Seven bosons on Haldane's sphere at 2l = 11 with V₀ repulsion

N = 7 bosons share the 12 orbitals of one Landau level on a sphere, a finite shell with l = 11/2. That is one flux quantum below the value 2l = 2 N − 2 of Laughlin's ν = 1/2 state. With n_m the number of pairs of angular momentum 2l − m (m even), and Haldane's pseudopotentials V_m as coefficients,
H = n₀.
Bound the ground-state energy E.

After allowing for any numerical error, bounds are rounded outwards (lower ones down, upper ones up). Gaps come from the printed numbers.

The 6 numbers n_m ≥ 0 sum to 21. Spread evenly over the pair states they give 6.19, the mean energy of all 31,824 states. The occupations 100300002001 of the L_z orbitals give E ≤ 3.00. An unrestricted condensate (90 ms) gives E ≤ 4.04. The best vector in 1,117 occupation states (30 ms) gives E ≤ 0.74. Gaps to the best upper bound are given as shares of the 5.45 gained below that mean.

Minimizing ⟨H⟩ over mean n_m, under conditions that every state obeys, bounds E from below. The rank-k density multipole has the square G_k = 7 + 2 Σ R_k(m) n_m ≥ 0, where the 6j symbol in R_k(m) = 12(−1)^m{11/2 11/2 11−m; 11/2 11/2 k} makes it a polynomial in x = (11 − m)(12 − m)/71.5 − 1: R₁ = x, R₂ = (429 x² + 6 x − 143)/280.
The G_k with k ≤ 3 leave the bound at the trivial 0. So does the full linear program, which leaves a gap of 14%.

In all, 0.00 ≤ E ≤ 0.74. The lower bound doesn't even rule out a zero-energy state.

The mean n_m at each optimum, and the structure factor from all the unrounded n_m (uncertified):
m | x | spread evenly | linear program | best trial
0 | 0.85 | 6.19 | 0 | 0.73
2 | 0.26 | 5.12 | 9.99 | 8.70
4 | −0.22 | 4.04 | 4.99 | 4.28
6 | −0.58 | 2.96 | 0 | 3.87
8 | −0.83 | 1.88 | 6.01 | 2.43
10 | −0.97 | 0.81 | 0 | 0.98
G_k/7 for k = 1, …, 11, linear program: 0, 0.13, 0, 1.25, 2.38, 0.97, 2.46, 1.88, 0.70, 1.83, 1.63.
Best trial: 0.06, 0.20, 0.55, 1.16, 1.76, 1.84, 1.65, 1.54, 1.55, 1.59, 1.58.

With the same H and other fluxes:
2l | E ≥ | E ≤
9 | 0.31 | 1.77
10 | 0.00 | 1.21
11 | 0.00 | 0.74
12 | 0.00 | 0.01
The cusp E(10) + E(12) − 2E(11) lies between −1.48 and 1.22, which leaves its sign open.